Temple and Schur bounds for Ni₆ as a closed ladder of 3 rungs with crossed diagonals

All 6 sites are Ni²⁺ (s = 1). H = Σ J Sᵢ·Sⱼ over 15 bonds (model values, cm⁻¹):
J = 10 on 1–5, 1–6, 2–4, 2–6, 3–4, 3–5
J = 9 on 3–6
J = 8 on 1–4, 2–5
J = −8 on 1–2, 1–3, 2–3, 4–5, 4–6, 5–6
Bound E(S), the lowest energy of total spin S, and find the ground state's spin.

Bounds are rounded outwards (lower ones down, upper ones up), and the squared elements w and the terms of Schur's sum are rounded up. Errors and differences come from the printed numbers.

With S(…) summing spins, H is H₀ = −8 S₁·S₃ − 8 S(1,3)·S₂ − 8 S₄·S₆ − 8 S(4,6)·S₅ + 10 S(1,2,3)·S(4,5,6) plus V = −2 S₁·S₄ − 2 S₂·S₅ − S₃·S₆. If S(1,3), S(1,2,3), S(4,6) and S(4,5,6) have spins a, b, c and d, H₀ has Kambe's levels ε = −9 b(b+1) − 9 d(d+1) + 5 S(S+1) + 48. Piece by piece,
  −2 S₁·S₄ ≥ −2×1×1 = −2
  −2 S₂·S₅ ≥ −2×1×1 = −2
  −S₃·S₆ ≥ −1×1 = −1
So V ≥ −2 − 2 − 1 = −5.

By Weyl, a sector's nth level is at least its nth ε − 5; ρ is this bound for n = 2. Its first Kambe state has ⟨H⟩ = η ≥ E, where each bond of V adds J × projection factors × the dot product of the groups it joins. V's squared elements w to other states follow from 6j symbols, and only nonzero ones are listed. Temple gives E ≥ η − Σw/(ρ − η) if η < ρ. The Schur complement gives E ≥ L if L < ρ and Σ w/(ε − 5 − L) ≤ η − L.

S = 0, 15 multiplets: (a, b, c, d) = (2, 3, 2, 3) at ε = −168, (1, 2, 1, 2) at −60, (1, 2, 2, 2) at −60, (2, 2, 1, 2) at −60, …
  η = −168 − 2×(1/3)×(1/3)×(−12) − 2×(1/3)×(1/3)×(−12) − 1×(1/3)×(1/3)×(−12) = −484/3, between −161.33334 and −161.33333, and ρ = −65.
  To (1, 2, 1, 2) at −60: w = (−2 − 1)²×7/20 = 3.15
  To (1, 2, 2, 2) at −60: w = (−2 + 1)²×7/60 < 0.1167
  To (2, 2, 1, 2) at −60: w = (−2 + 1)²×7/60 < 0.1167
  To (2, 2, 2, 2) at −60: w = (−2 − 4×2 − 1)²×7/180 < 4.706
  Temple: E ≥ −161.33334 − 8.0894/96.33333 ≥ −161.4174.
  Schur: L = −161.4173 works, as 3.15/96.4173 + 0.1167/96.4173 + 0.1167/96.4173 + 4.706/96.4173 ≤ 0.03268 + 0.00122 + 0.00122 + 0.04881 = 0.08393 ≤ 0.08396.

S = 1, 36 multiplets: (a, b, c, d) = (2, 3, 2, 3) at ε = −158, (1, 2, 2, 3) at −104, (2, 2, 2, 3) at −104, (2, 3, 1, 2) at −104, …
  η = −158 − 2×(1/3)×(1/3)×(−11) − 2×(1/3)×(1/3)×(−11) − 1×(1/3)×(1/3)×(−11) = −1367/9, between −151.88889 and −151.88888, and ρ = −109.
  To (1, 2, 2, 3) at −104: w = (−2 + 1)²×2/27 < 0.07408
  To (2, 2, 2, 3) at −104: w = (−2 + 2×2 − 1)²×2/81 < 0.0247
  To (2, 3, 1, 2) at −104: w = (−2 + 1)²×2/27 < 0.07408
  To (2, 3, 2, 2) at −104: w = (−2 + 2×2 − 1)²×2/81 < 0.0247
  To (1, 2, 1, 2) at −50: w = (−2 − 1)²×14/45 = 2.8
  To (1, 2, 2, 2) at −50: w = (−2 + 1)²×14/135 < 0.1038
  To (2, 2, 1, 2) at −50: w = (−2 + 1)²×14/135 < 0.1038
  To (2, 2, 2, 2) at −50: w = (−2 − 4×2 − 1)²×14/405 < 4.183
  Temple: E ≥ −151.88889 − 7.38816/42.88888 ≥ −152.0612.
  Schur: L = −151.9677 works, as 0.07408/42.9677 + 0.0247/42.9677 + 0.07408/42.9677 + 0.0247/42.9677 + 2.8/96.9677 + 0.1038/96.9677 + 0.1038/96.9677 + 4.183/96.9677 ≤ 0.00173 + 0.00058 + 0.00173 + 0.00058 + 0.02888 + 0.00108 + 0.00108 + 0.04314 = 0.0788 ≤ 0.07881.

Diagonalization certifies −161.410230 ≤ E(0) ≤ −161.410229. Errors from that upper end, relative to η − E ≈ −161.33333 + 161.410229 = 0.076899, with Schur and Ritz keeping the lowest Kambe states exactly:
  Weyl: ≥ −173 (15071%)
  Temple: ≥ −161.4174 (9.3%)
  1 state: ≥ −161.4173 (9.2%), ≤ −161.33333 (100%)
  5 states: ≥ −161.410233 (<0.01%), ≤ −161.410168 (0.079%)
With the true second level, about −57.7, in place of ρ, Temple's formula would give −161.33333 − 8.0894/103.63333 ≈ −161.4114, an error of 1.5%.

For other spins Weyl gives E(2) ≥ −143 from (2, 3, 2, 3), E(3) ≥ −113 from (2, 3, 2, 3), E(4) ≥ −73 from (2, 3, 2, 3), and no less for the rest. So S = 0 is lowest, by between −151.9677 + 161.410229 = 9.442529 and −151.88888 + 161.41023 = 9.52135 cm⁻¹.